Gap at charge neutrality of a Dirac cone in a rectangular superlattice with plane group p2mm

In the infinite plane, H = σ·p + U + mσz with p = −i∇ and

U = 0
m = 0.2 + 0.4 C₁ + 0.4 C₂
C₁ = cos y
C₂ = cos x cos y

The coordinates are the phases of the reciprocal basis vectors b₁ and b₂, the second anticlockwise of the first, and energies are in units of ħ|b₁| times the cone's velocity. Reciprocal vectors G = (h, j) have integer entries, and |G|² = h² + 1.5j². Number the bands in order as …, −1, 1, …, continuing from the bare cones. Bound Δ = min E₁(k) − max E₋₁(k).

Bounds, including those on ‖W‖ and |k| below, are rounded outwards (lower ones down, upper ones up). Percentages and bounds on Δ come from the printed numbers.

Term-by-term estimates bound the two entries of W = U + mσz: −0.6 ≤ 0.2 + 0.4 C₁ + 0.4 C₂ ≤ 1 and −1 ≤ −0.2 − 0.4 C₁ − 0.4 C₂ ≤ 0.6. So ‖W‖ ≤ 1.

H has no lowest level, so a truncated matrix A gives no bound by itself. In the window |E| < 0.7, and for |k| ≤ 0.791, an omitted wave keeps a margin d = |G| − 0.791 − 1 − 0.7. If every d is positive, the omitted block of H − E has an inverse between ±1/d, even while W is being switched on. So by the Schur complement, with N states kept, bands −1 and 1 lie between levels N/2 and N/2 + 1 of A − R and the same levels of A + R, where R = Σ W|p⟩⟨p|W/d over the omitted states. A bound counts only if it falls inside the window. Where a coarse search puts the edges:

states | least d | E₋₁ at Γ, in A | certified | E₁ at Γ, in A | certified
18 | (√4 − 0.791) − 1.7 ≈ −0.49 | −0.1750 | no bound | 0.1750 | no bound
42 | (√9 − 0.791) − 1.7 ≈ 0.51 | −0.17628 | [−0.17656, −0.17600] | 0.17628 | [0.17600, 0.17656]
102 | (√22 − 0.791) − 1.7 ≈ 2.20 | −0.17628 | [−0.17628, −0.17627] | 0.17628 | [0.17627, 0.17628]

In A, E₋₁ is too high with 18 states, and E₁ is too low with 18 states. The lattice's symmetries, with the spin turned to match and time reversed for each reflection, leave 1/4 of the zone, a quadrilateral with corners Γ = (0, 0), X = (1/2, 0), Y = (0, 1/2) and S = (1/2, 1/2).

k | bare cones | E₋₁ | E₁
Γ | 0, 0 | [−0.177, −0.176] | [0.176, 0.177]
X | −0.50, 0.50 | [−0.508, −0.507] | [0.507, 0.508]
Y | −0.61, 0.61 | [−0.454, −0.453] | [0.453, 0.454]
S | −0.79, 0.79 | [−0.601, −0.600] | [0.600, 0.601]

A is affine in k. On a triangle, the top Ritz value of A + R in the centre's states up to band −1 is convex, and so greatest at a corner. Six triangles give E₋₁ ≤ −0.114:

corners | top Ritz value there
Γ, (0, 1/4), (1/4, 1/4) | −0.114, −0.293, −0.369
Γ, (1/4, 0), (1/4, 1/4) | −0.119, −0.277, −0.364
(0, 1/4), Y, (1/4, 1/4) | −0.306, −0.438, −0.356
(1/4, 0), X, (1/4, 1/4) | −0.291, −0.492, −0.348
(1/4, 1/4), Y, S | −0.385, −0.395, −0.569
(1/4, 1/4), X, S | −0.386, −0.435, −0.564

For E₁, add to A − R a large multiple of the projector on the centre's states up to band −1. By its rank, the least eigenvalue is still at most the level that bounds E₁. That is concave, and so least at a corner. Six triangles give E₁ ≥ 0.114:

corners | least eigenvalue there
Γ, (0, 1/4), (1/4, 1/4) | 0.114, 0.293, 0.369
Γ, (1/4, 0), (1/4, 1/4) | 0.119, 0.277, 0.363
(0, 1/4), Y, (1/4, 1/4) | 0.306, 0.438, 0.355
(1/4, 0), X, (1/4, 1/4) | 0.291, 0.491, 0.347
(1/4, 1/4), Y, S | 0.385, 0.394, 0.569
(1/4, 1/4), X, S | 0.386, 0.435, 0.563

Conversely, E₋₁ ≥ −0.17628 at Γ and E₁ ≤ 0.17628 there too, so Δ ≤ 0.35256. The slack is the distance to that, as a share of its size. Now bisect the worst cell repeatedly, each half keeping its parent's bound if that is better.

triangles | max E₋₁ ≤ | min E₁ ≥ | Δ ≥ | slack | time
6 + 6 | −0.114 | 0.114 | 0.228 | 35% | 0.2 s
24 + 24 | −0.17604 | 0.17604 | 0.35208 | 0.14% | 1.0 s

So 0.35208 ≤ Δ ≤ 0.35256. Discarding the cells whose bounds rule them out puts the maximum within 0.02 of Γ and the minimum within 0.02 of Γ, up to symmetry.